Driven two-mode Jaynes–Cummings model with a Kerr term: lowest level of a sector

A doublet (σz = ±1, σ₊ = σ₋† = |↑⟩⟨↓|) couples to untruncated oscillators a and b. In units of a's quantum,
H = a†a + b†b + 0.25σz + 0.05a†²a² + 0.4(abσ₊ + a†b†σ₋) + 0.25(σ₊ + σ₋).
Enclose the lowest energy E among the states that H connects to |0,0,↓⟩ (no quanta in a, none in b).

Bounds are rounded outwards (lower ones down, upper ones up). Gaps, misses and percentage errors come from the printed numbers.

abσ₊ annihilates |0,0,↓⟩, and σ₊ and a†b†σ₋ alternately generate |0,0,↓⟩, |0,0,↑⟩, |1,1,↓⟩, |1,1,↑⟩, |2,2,↓⟩, …. In this chain d(n) = ⟨n|H|n⟩ and β(n) = ⟨n−1|H|n⟩², counting sites from 0.
|j,j,↓⟩: d(2j) = j + j − 0.25 + 0.05j(j−1) = 0.05j² + 1.95j − 0.25, β(2j) = 0.16j².
|j,j,↑⟩: d(2j+1) = j + j + 0.25 + 0.05j(j−1) = 0.05j² + 1.95j + 0.25, β(2j+1) = 0.0625.
Thus d = −0.25, 0.25, 1.75, 2.25, 3.85, 4.35, 6.05, 6.55, … and β = 0, 0.0625, 0.16, 0.0625, 0.64, 0.0625, 1.44, 0.0625, ….

For any weight q > 0, a link can lower the energy by at most qψ(n)² + (β/q)ψ(n−1)², by a completed square. So H ≥ diag R, with R(n) = d(n) − q(n) − β(n+1)/q(n+1) and q(0) = 0. The weights q(2j) = 2j and q(2j+1) = 0.5 give
R(2j) = 0.05j² + 1.95j − 0.25 − 2j − 0.125 = 0.05j² − 0.05j − 0.375,
R(2j+1) = 0.05j² + 1.95j + 0.25 − 0.5 − 0.08(j+1) = 0.05j² + 1.87j − 0.33.
So R = −0.375, −0.33, −0.375, 1.59, −0.275, … and E ≥ R(0) = −0.375.

Now keep sites 0 to 3 exact. For the tail, q(2j) = 2j and q(2j+1) = 2 give
R(2j) = 0.05j² + 1.95j − 0.25 − 2j − 0.03125 = 0.05j² − 0.05j − 0.28125,
R(2j+1) = 0.05j² + 1.95j + 0.25 − 2 − 0.08(j+1) = 0.05j² + 1.87j − 1.83.
Beyond site 3, R(n) ≥ R(4) = −0.18125 ≥ x = −0.366, so there the pivots of H − x, eliminated inwards by p(n) = d(n) − x − β(n+1)/p(n+1), are at least q(n). From q(4) = 4, rounding down:
p(3): 2.616 − 0.64/4 → 2.456
p(2): 2.116 − 0.0625/2.456 → 2.0905
p(1): 0.616 − 0.16/2.0905 → 0.5394
p(0): 0.116 − 0.0625/0.5394 → 0.0001
All are positive, so E ≥ −0.366. The state ψ = (100, −46, 9, −1) has Σψ² = 12198 and Σdψ² = −2500 + 529 + 141.75 + 2.25 = −1827, and the links subtract 2(4600√0.0625 + 414√0.16 + 9√0.0625) ≥ 2635.7, so ⟨H⟩ ≤ (−1827 − 2635.7)/12198 ≤ −0.3658.

The coupling lowers the level by S = d(0) − E ≈ 0.116. Each row is a separate certificate, whose pivots keep more digits than the worked ones.
last site kept | lower (pivots) | upper (chain cut there) | gap/S | time
1 | −0.367 | −0.353 | 0.12 | 3 ms
2 | −0.36592 | −0.36572 | 0.0017 | 4 ms
3 | −0.365882 | −0.365871 | 9.5e-5 | 4 ms
4 | −0.365881341 | −0.365881264 | 6.6e-7 | 3 ms

The bound −0.375 misses by 7.9% of S, of which 88% is ⟨R⟩ − R(0) and 12% the dropped squares. Uncertified, ⟨a†a⟩ ≈ 0.00650, ⟨b†b⟩ ≈ 0.00650 and ⟨σz⟩ ≈ −0.648.

Second-order perturbation theory about site 0 gives −0.25 − 0.0625/0.5 ≈ −0.37500, which is too low by 7.9% of S. Fourth order adds (0.0625/0.5²)(0.0625/0.5 − 0.16/2) ≈ 0.01125, and the sum, −0.36375, is too high by 1.8% of S.

With the couplings scaled by λ, new round weights, and the miss and S taken from each row's upper bound:
λ | bound from the least R | E | its miss/S
0.25 | −0.28125 | [−0.25777, −0.25776] | 303%
0.5 | −0.281250 | [−0.280588, −0.280587] | 2.2%
1.5 | −0.5550 | [−0.4932, −0.4931] | 25%
2 | −0.6950 | [−0.6516, −0.6515] | 11%
3 | −1.150 | [−1.038, −1.037] | 14%